Density-matrix conditions for a seven-site cluster with 17 bonds in the attractive Hubbard model

The seven sites have one orbital each, and the 17 bonds are 1–2–…–7, 1–3, 1–5, 1–6, 2–5, 2–6, 3–5, 3–6, 3–7, 4–6, 4–7 and 5–7. The Hamiltonian is H = −t Σ hᵢⱼ + U Σ nᵢ↑nᵢ↓, where hᵢⱼ = Σσ (c†ᵢσ cⱼσ + h.c.) hops along a bond. Here t = 1 and U = −4, so energies are in units of t.

We bound E₀, the lowest energy of this finite lattice model with five electrons and any spin, by minimizing ⟨H⟩ under conditions that every two-electron density matrix obeys. The dual solutions are verified in interval arithmetic.

Bounds are rounded outwards (lower ones down, upper ones up, after a tiny safety margin that can shift even round values). Gaps, gains and their percentages come from the printed numbers.

The one-electron levels are −5, −1, 1 (four times) and 2, so five free electrons leave an open shell, with one in the four orbitals at 1. The best determinant found gives E₀ ≤ −15.263 and a Lanczos vector of spin 1/2 over 735 determinants gives E₀ ≤ −15.848, a correlation energy of 0.585.

Averaged over spin rotations and the 48 permutations of the sites that preserve H, the one- and two-electron density matrices have 65 distinct entries, which fix ⟨H⟩ and are tied by ⟨Σnᵢ⟩ = 5 and ⟨c†c(Σnᵢ − 5)⟩ = 0. Condition D asks for ⟨A†A⟩ ≥ 0 for every combination A of products cc, which gives blocks of 28 singlet and 21 triplet pairs. Alone, it lets all 10 electron pairs take the ground state of two electrons with the one-body terms divided by 4. That energy is at least −4.4893 for a singlet and −1.5001 for a triplet, so E₀ ≥ 10×(−4.4893) = −44.8930. This puts 2.78 electrons in one orbital.

Q does the same for c†c†, and G for c†c less a constant, with 49 charge and 49 spin operators. T1 and T2 ask for ⟨A†A + AA†⟩ ≥ 0 with A made of ccc or of c†cc, in which three-electron terms cancel; T2 has 343 spin-½ and 147 spin-3/2 operators. Symmetry splits the blocks further.

conditions | largest block | seconds | E₀ ≥ | gap/correlation energy
DQ | 10 | 0.05 | −42.369 | 4534%
DG | 13 | 0.07 | −17.165 | 225%
DQG | 13 | 0.1 | −17.092 | 213%
DQG + T1 | 22 | 0.2 | −16.995 | 196%
DQG + T2 terms within a bond | 27 | 0.1 | −17.092 | 213%
DQG + T2 terms on any two sites | 33 | 0.2 | −17.021 | 201%
DQG + T1 + T2 | 69 | 0.7 | −16.910 | 182%
DQG at Sᶻ = ½, without the spin average | 25 | 0.2 | −16.062 | 37%

The optima found violate the missing conditions by these lowest eigenvalues, for A with a unit vector of coefficients over distinct products of spin orbitals.

optimum | Q (singlet, triplet) | G (charge, spin) | T1 (spin ½, 3/2) | T2 (spin ½, 3/2)
D | −0.71, −0.71 | −1.9, −4.2 | −1.0, −1.0 | −4.2, −4.2
DQ | imposed | −1.3, −2.0 | −0.32, −0.32 | −2.0, −2.0
DG | −0.058, −0.0040 | imposed | −0.079, −0.079 | −0.091, −0.048
DQG | imposed | imposed | −0.077, −0.076 | −0.049, −0.027
DQG + T1 | imposed | imposed | imposed | −0.023, −0.013

A most violated T2 operator at the DQG optimum has 0%, 40% and 60% of its weight on one, two and three sites. Of the 0.182 that T1 and T2 gain together, T1 alone brings 53% and T2 within bonds 0%. Taking one block out of DQG lowers its unrounded bound by 24.963 for G's spin block, 0.072 for Q's singlets, 0.042 for D's triplets, 0.026 for G's charge block and 0.011 for D's singlets, and by under 0.001 for Q's triplets. Some of the uncertified optimal moments compare with the symmetry-averaged trial state's as follows.

moment | DQ | DQG | all five | trial state
⟨n₁⟩ | 0.669 | 0.931 | 0.877 | 0.991
⟨n₃⟩ | 0.775 | 0.425 | 0.497 | 0.345
⟨n₁↑n₁↓⟩ | 1.298 | 0.374 | 0.345 | 0.319
⟨n₃↑n₃↓⟩ | 1.482 | 0.117 | 0.147 | 0.049
⟨h₁₂⟩ | 0.129 | 0.832 | 0.840 | 0.859
⟨h₁₃⟩ | 0.232 | 0.515 | 0.516 | 0.535
⟨h₃₅⟩ | 0.260 | 0.619 | 0.582 | 0.671
⟨S₁·S₂⟩ | −0.006 | −0.044 | −0.047 | −0.030
⟨S₁·S₃⟩ | −0.015 | −0.022 | −0.023 | −0.021
⟨S₃·S₅⟩ | −0.021 | −0.026 | −0.028 | −0.036
natural occupation 2 | 0.662 | 1.712 | 1.603 | 1.818
natural occupation 3 | 0.645 | 0.515 | 0.457 | 0.562
natural occupation 4 | 0.645 | 0.515 | 0.457 | 0.562

As U varies, the first three rungs give these lower bounds.

U | best determinant | trial spin | E₀ ≤ | DQ | DG | DQG | last gap/correlation energy
−4 | −15.263 | 1/2 | −15.848 | −42.369 | −17.165 | −17.092 | 213%
1 | −10.197 | 1/2 | −10.258 | −10.486 | −10.307 | −10.297 | 64%
2 | −9.410 | 1/2 | −9.641 | −10.230 | −9.787 | −9.765 | 54%
4 | −7.908 | 1/2 | −8.703 | −9.963 | −9.078 | −9.045 | 43%
8 | −6.138 | 1/2 | −7.581 | −9.725 | −8.371 | −8.334 | 52%
16 | −4.703 | 1/2 | −6.595 | −9.545 | −7.863 | −7.824 | 65%